Sturmian bounds for H₅⁴⁺ as a bow tie

Nucleus 1 (charge 1) is at (0,0,0); nuclei 2,3 (charge 1) are at height z = 2, 1 from the z axis, at azimuths 0° and 180°; nuclei 4,5 (charge 1) are at height z = −2, 1 from the z axis, at azimuths 0° and 180°. They are held fixed. An electron in ℝ³, at distances r₁, …, r₅ from them, has H = −½Δ − 1/r₁ − … − 1/r₅ in atomic units. We enclose its ground energy E.

Bounds are rounded outwards (lower ones down, upper ones up), and the ratios Mv/v up for E's lower bound and down for its upper one. Gaps and percentages of −E come from the printed bounds.

The point group D₂h makes the sites within {2–5} equivalent. The table gives the distances Rᵢⱼ, the potential of the other charges Zⱼ, and ⟨H⟩ (rounded up) in each nucleus's own 1s orbital. Distances, overlaps and matrices are shown rounded, but used unrounded.
site | to 1 | to 2 | to 3 | to 4 | to 5 | Σ Zⱼ/Rᵢⱼ | 1s energy
1 | 0 | 2.24 | 2.24 | 2.24 | 2.24 | 1.79 | −2.22
2 | 2.24 | 0 | 2 | 4 | 4.47 | 1.42 | −1.87
Site 1 gives E ≤ −2.22, and merging all 5 units of charge gives E ≥ −12.5.

In the inner product of −½Δ + k²/2, k/rᵢ = Σₙ Pᵢₙ/n, where Pᵢₙ projects on the n² Sturmians of shell n about site i (hydrogen orbitals, all with exponent k). So H ≥ −k²/2 exactly when K = Σ ZᵢPᵢₙ/n is at most k (Birman–Schwinger). Past shell N, replacing 1/n by 1/(N+1) raises K and gives a lower bound on E, while replacing it by 0 gives an upper bound. As Σₙ Pᵢₙ = 1, either leaves a finite matrix.

For N = 1, K ≤ 2.5 + ½Σ ZᵢPᵢ₁, and that sum's nonzero eigenvalues are those of Mᵢⱼ = S(Rᵢⱼ)Zⱼ, with the overlap S(R) = (1+kR)e^(−kR). For a positive v, the top one lies between the least and greatest (Mv)ᵢ/vᵢ (Collatz–Wielandt). At k = 3.05, S(2) = 0.016, S(2.24) = 0.0085 and the rest are under 0.0005. Here are M, with its columns summed over equivalent sites, and a v:
M | 1 | 2–5 | v | Mv/v
1 | 1 | 0.034 | 1 | 1.035
2 | 0.009 | 1.016 | 1 | 1.025
So K ≤ 2.5 + 1.035/2 ≤ 3.05, and E ≥ −4.65125.
For the upper bound, K ≥ Σ ZᵢPᵢ₁. At k = 1.45, S(2) = 0.215, S(2.24) = 0.166, S(4) = 0.021 and S(4.47) = 0.011. Here are M, with its columns summed over equivalent sites, and a v:
M | 1 | 2–5 | v | Mv/v
1 | 1 | 0.663 | 4 | 1.497
2 | 0.166 | 1.247 | 3 | 1.467
So K reaches 1.467 ≥ 1.45, and E ≤ −1.05125.

More shells, with k tuned, give these bounds in interval arithmetic. Only functions invariant under D₂h are needed, as the ground state is positive.
N | functions | tail 5/(N+1) | lower | upper | gap/(−E) | time
1 | 2 | 5/2 | −4.55 | −1.07 | 149% | 20 ms
2 | 6 | 5/3 | −2.92 | −1.52 | 60% | 30 ms
3 | 15 | 5/4 | −2.50 | −1.92 | 25% | 30 ms
4 | 28 | 1 | −2.40 | −2.17 | 9.9% | 20 ms
6 | 76 | 5/7 | −2.350 | −2.309 | 1.8% | 40 ms
8 | 160 | 5/9 | −2.342 | −2.325 | 0.73% | 90 ms
12 | 476 | 5/13 | −2.3377 | −2.3321 | 0.24% | 0.5 s
16 | 1056 | 5/17 | −2.3366 | −2.3340 | 0.11% | 2.0 s
20 | 1980 | 5/21 | −2.3362 | −2.3347 | 0.064% | 9.0 s
From N = 12 to 20 the gap falls like N^−2.6. The upper bound passes site 1's −2.22 by N = 6. An uncertified Ritz calculation in 215 Gaussians gives −2.3356.

A cut only misprices the weight beyond it. Here, uncertified, are the N = 20 trial state's weights ⟨Pᵢₙ⟩ in percent, the Gaussians' ⟨1/rᵢ⟩ = −∂E/∂Zᵢ, and the same derivative of the N = 2 lower bound.
site | n=1 | 2 | 3 | 4 | 5 | n>5 | ⟨1/rᵢ⟩ | at N=2
1 | 50.3 | 29.3 | 13.9 | 4.0 | 1.0 | 1.5 | 0.966 | 1.21
2 | 8.7 | 17.1 | 27.4 | 24.1 | 12.5 | 10.2 | 0.494 | 0.944
So ⟨−½Δ⟩ ≈ −2.336 + 0.966 + 4×0.494 ≈ 0.61. Cutting only some sites from 12 shells to 2 drops the lower bound from −2.338 to −2.845 for {2–5} (22% of −E) and −2.352 for {1} (0.60%).

Multiplying every length by t, at N = 12, with the nuclear repulsion U ≥ 3.736/t:
t | E | gap/(−E) | E + U at least
0.25 | [−5.8895, −5.8874] | 0.036% | 9.05
0.5 | [−3.8311, −3.8279] | 0.084% | 3.64
0.75 | [−2.8848, −2.8805] | 0.15% | 2.09
1 | [−2.3377, −2.3321] | 0.24% | 1.39
1.25 | [−1.9816, −1.9742] | 0.37% | 1.00
1.5 | [−1.7330, −1.7234] | 0.56% | 0.757
2 | [−1.416, −1.399] | 1.2% | 0.452
E rises with t (Lieb–Simon), so each row's lower bound holds out to the next, starting from −12.5 at t = 0. That keeps E + U above hydrogen's −0.5 for all t ≤ 2.